The hyperfine ground state of an organic radical with 13 nuclei

A spin 1/2, S₁, has H = Σ A S₁·I (model values, MHz) with 4 × ¹H (I = 1/2, A = 10), 4 × ¹H (I = 1/2, A = 2), 4 × ¹⁹F (I = 1/2, A = −5) and 1 × ¹³C (I = 1/2, A = −12). Bound the lowest energy E₀.

Bounds are rounded outwards (lower ones down, upper ones up), term by term in the sums for δ. Errors come from the printed bounds.

E₀ is at least the sum of the minima of H's parts, and for spins a ≤ b a dot product lies between −a(b+1) and ab. Nucleus by nucleus, E₀ ≥ −4×10×(1/2)×(1/2 + 1) − 4×2×(1/2)×(1/2 + 1) − 4×5×(1/2)×(1/2) − 12×(1/2)×(1/2) = −44.

Call the groups' total spins S₂ to S₅. A star of bonds has no sign problem, so by Perron–Frobenius the ground state has each at its largest size, K = 4×1/2 = 2 for S₂, 4×1/2 = 2 for S₃, 4×1/2 = 2 for S₄ and 1/2 for S₅. Lieb–Mattis gives its total spin, S = |2 + 2 − 2 − 1/2 − 1/2| = 1. The collinear state gives E₀ ≤ −(1/2)×(10×2 + 2×2 + 5×2 + 12×1/2) = −20, and group by group E₀ ≥ −10×(1/2)×(2 + 1) − 2×(1/2)×(2 + 1) − 5×(1/2)×2 − 12×(1/2)×(1/2) = −26.

Slice the couplings into nested layers, each with one coupling to a sum of spins S(…):
  8 S₁·S₂ ≥ −8×(1/2)×(2 + 1) = −12
  2 S₁·S(2,3) ≥ −2×(1/2)×(4 + 1) = −5
  −5 S₁·S₄ ≥ −5×(1/2)×2 = −5
  −12 S₁·S₅ ≥ −12×(1/2)×(1/2) = −3
So E₀ ≥ −25.

The negative couplings give at least −8, and the positive ones can be treated better. For spin 1/2 and A > 0 the ground state has every group up and the central spin down, mixed with single flip-flops. Its energy is −ΣAK/2 − δ, where the secular equation reads δ = Σ A²K/(2ΣAK + 2δ − A). Here 2ΣAK = 48 and A²K = 10²×2 = 200, 2²×2 = 8. The right side falls with δ, so upper and lower bounds alternate, starting from half the largest A:
  δ ≤ 5 gives δ ≥ 200/48 + 8/56 ≥ 4.166 + 0.142 = 4.308
  δ ≥ 4.308 gives δ ≤ 200/46.616 + 8/54.616 ≤ 4.291 + 0.147 = 4.438
  δ ≤ 4.438 gives δ ≥ 200/46.876 + 8/54.876 ≥ 4.2665 + 0.1457 = 4.4122
  δ ≥ 4.4122 gives δ ≤ 200/46.8244 + 8/54.8244 ≤ 4.2713 + 0.146 = 4.4173
So E₀ ≥ −8 − (48/4 + 4.4173) = −24.4173.

From above, couple spins of sizes a and b to c (a ⊗ b → c), step by step. In a coupled state Sᵢ acts as gᵢS(X) (projection theorem), with g = 1 at first. Joining X to Y adds the energy G times the product S(X)·S(Y), where G = Σ A gᵢgⱼ over the bonds between them:
  Align S(1,4,5) to 3: g = 1/6 for spin 1/2 and 2/3 for spin 2, inner bonds −5×1 − 12×0.25 = −8.
  S(1,4,5) with S₂, 3 ⊗ 2 → 1: product (2 − 12 − 6)/2 = −8, G = 10×(1/6) = 5/3, energy −40/3; g scales by (12 − 8)/2 = 2 and −1.
  S(1,2,4,5) with S₃, 1 ⊗ 2 → 1: product (2 − 2 − 6)/2 = −3, G = 2×(1/3) = 2/3, energy −2.
So E₀ ≤ −8 − 40/3 − 2 = −70/3, with S = 1.

Diagonalizing 70 states certifies −23.974 ≤ E₀ ≤ −23.973 MHz. Measured from the upper end, and relative to the 3.973 that it gains below the collinear state, the errors are 504% for nuclei, 51% for groups, 26% for layers, 11% for δ and 16% for the coupled state. At total Sᶻ = 1, ⟨Sᶻ⟩ ≈ −0.207 for S₁, 0.955 for S₂, 1.426 for S₃, −0.948 for S₄ and −0.225 for S₅, which add up to it apart from rounding.